A stack of four layers of electrons and holes

Fermions with the Coulomb interaction fill parallel planes, each with density 1/(πr_s²) and a neutralizing background in that plane, with no tunnelling. In Hartree units, we bound the ground-state energy per particle, ε, for d = 4, 10 and 20.

Layer | Height z | Charge | r_s | Flavours | Principal masses
1 | 0 | −1 | 8 | 2 | 1
2 | d | 1 | 8 | 4 | 1, 4
3 | 2d | 1 | 10 | 6 | 2, 8
4 | 3d | −1 | 8 | 2 | 5, 10

Bounds on ε are rounded outwards (lower ones down, upper ones up). Gaps and the trial's gain come from the printed numbers.

A layer with ν flavours has kinetic energy at least t = 1/(ν m r_s²), and its Fermi sea has the exchange energy −8/(3π√ν r_s), with m the masses' geometric mean and exchange reduced by the ellipse. From above, each layer is independently a sea, a polarized sea or a crystal (a polarized determinant of Gaussians on a triangular lattice). Let x be its share of the particles.

Layer | Share x | t | Exchange | Best state | Kinetic | Potential
1 | 25/91 | 0.00781 | −0.0750 | crystal | 0.0224 | −0.1179
2 | 25/91 | 0.00195 | −0.0515 | crystal | 0.0169 | −0.1218
3 | 16/91 | 0.000417 | −0.0336 | crystal | 0.00865 | −0.1028
4 | 25/91 | 0.00110 | −0.0745 | crystal | 0.00768 | −0.1301
So Σxt = 0.00306 and ε ≤ −0.105.

From below (Onsager, Lieb–Narnhofer), smear each charge of layer i, and its background, over a ball of radius Rᵢ, and let zᵢⱼ be the layers' distances. By Newton's theorem that can only lower repulsion, and leaves attraction alone if Rᵢ + Rⱼ ≤ zᵢⱼ. The smeared energy is positive, once the self-energies 3x/(5R) are added. A sheet's potential is −2πn|z|, so unsmearing the backgrounds costs xᵢ⟨|zᵢⱼ + h − h′| − zᵢⱼ⟩/r_s,j² for each ordered pair of layers, h and h′ being heights in their balls. Within a layer that's 18xR/(35r_s²). For hollow shells 3/5 and 18/35 become 1/2 and 2/3.

d = 4 | 1 | 2 | 3 | 4
R | 2 | 2 | 1.8 | 2.2
R/r_s | 0.25 | 0.25 | 0.18 | 0.28
self-energy | 0.08242 | 0.08242 | 0.05861 | 0.07493
own background | 0.00442 | 0.00442 | 0.00163 | 0.00486
Opposite charges about touch for 1–2 (2 + 2 ≤ 4) and 3–4 (1.8 + 2.2 ≤ 4). No two layers' balls overlap. So ε ≥ 0.00306 − 0.29838 − 0.01533, which certifies −0.311.

d = 10 | 1 | 2 | 3 | 4
R | 5 | 5 | 4.7 | 5.3
R/r_s | 0.63 | 0.63 | 0.47 | 0.66
self-energy | 0.03297 | 0.03297 | 0.02245 | 0.03110
own background | 0.01104 | 0.01104 | 0.00425 | 0.01170
Opposite charges about touch for 1–2 (5 + 5 ≤ 10) and 3–4 (4.7 + 5.3 ≤ 10). No two layers' balls overlap. So ε ≥ 0.00306 − 0.11949 − 0.03803, which certifies −0.155.

d = 20 | 1 | 2 | 3 | 4
R | 8.6 | 8.6 | 10.8 | 8.6
R/r_s | 1.1 | 1.1 | 1.1 | 1.1
self-energy | 0.01917 | 0.01917 | 0.00977 | 0.01917
own background | 0.01899 | 0.01899 | 0.00977 | 0.01899
Opposite charges about touch for 3–4 (10.8 + 8.6 ≤ 20). No two layers' balls overlap. So ε ≥ 0.00306 − 0.06728 − 0.06674, which certifies −0.131.

ε ≥ | d = 4 | d = 10 | d = 20
equal shells | −0.267 (R = 2) | −0.146 (R = 5) | −0.137 (R = 7.2)
unequal shells | −0.266 | −0.146 | −0.137
unequal balls | −0.311 | −0.155 | −0.131
best gap/0.108, the trial's gain over Σxt | 149% | 38% | 24%